Barta's bound for the XY model on an 8-site fragment of the simple cubic lattice

For 8 spins 1/2, H = Σ (SᵢˣSⱼˣ + SᵢʸSⱼʸ) over 10 bonds: 1–2, 1–4, 2–7, 3–4, 3–6, 4–5, 4–7, 5–8, 6–7, 7–8. Bound the lowest energy E with total Sᶻ = 0, and the step from E to the lowest energy with Sᶻ = 1.

Bounds are rounded outwards (lower ones down, upper ones up) unless marked “about”, and the stars' minima are rounded down. Errors and the step's range come from the printed bounds.

Rotating the sublattice {1,3,5,7} by π about z (Marshall) makes every exchange element −1/2, so E ≥ min Hψ/ψ for any ψ > 0 on the 70 configurations with 4 spins down. If a counts antiparallel bonds, ψ = 1 has Hψ/ψ = −0.5a. As a is at most 10 and averages 10×2×4×4/(8×7) = 40/7, −5 ≤ E ≤ −2.857.

Take ψ = tᵃ with t = 1.14. Exchanging an antiparallel bond's spins adds −½t^(the change in a) to the diagonal energy. The worst configuration at each a:
a | configurations | down spins of the worst | Hψ/ψ
10 | 2 | {1,3,5,7} | −½(3t⁻² + 6t⁻⁴ + t⁻⁶) ≥ −3.159
8 | 6 | {2,4,5,6} | −½(t² + 7t⁻²) ≥ −3.343
6 | 42 | {2,3,4,5} | −½(3t² + 2 + t⁻²) ≥ −3.335
4 | 20 | {1,3,4,5} | −½(t⁶ + 3t²) ≥ −3.047
So E ≥ −3.343. Raising t worsens the row a = 6, and lowering it a = 8. Numerically, those values of a hold 58% and 22% of the true state's weight.

For comparison, a star of d bonds with Sᶻ = m has its lowest level at −Δ/4 − ½√((d+1)²/4 + (Δ² − 1)m²) if |m| ≤ (d − 1)/2, where Δ = 0 is the zz coupling. Its polarized states, at Δd/4, lie higher. H is the sum of the stars of 2 and 4 bonds around {1,3,5,7}, with the minima −½√(1.5² − 1×0.5²) and −½√(2.5² − 1×0.5²), so E ≥ −3×0.708 − 1.225 = −3.349.

The eigenvector certifies −3.09892 ≤ E ≤ −3.09891. Barta's and Rayleigh's bounds, each optimized, with parameters counted after symmetry and errors relative to that upper end:
  tᵃ (1 parameter): −3.338 (7.7%) and −3.032 (2.2%)
  a factor per bond (3 parameters): −3.153 (1.7%) and −3.0974 (0.049%)
  + pairs at distance 2 (4 parameters): −3.123 (0.78%) and −3.09853 (0.012%)
  + all pairs (4 parameters): −3.123 (0.78%) and −3.09853 (0.012%)
Rayleigh's best t is about 1.182, and at its unrounded value Barta's bound is about −3.5.

With 3 spins down, such functions give [−2.879, −2.86291]. So by them alone the step lies between −2.879 + 3.09853 = 0.21953 and −2.86291 + 3.123 = 0.26009. That sector's eigenvector certifies [−2.86359, −2.86358], and the two eigenvectors narrow the difference to [0.23532, 0.23534].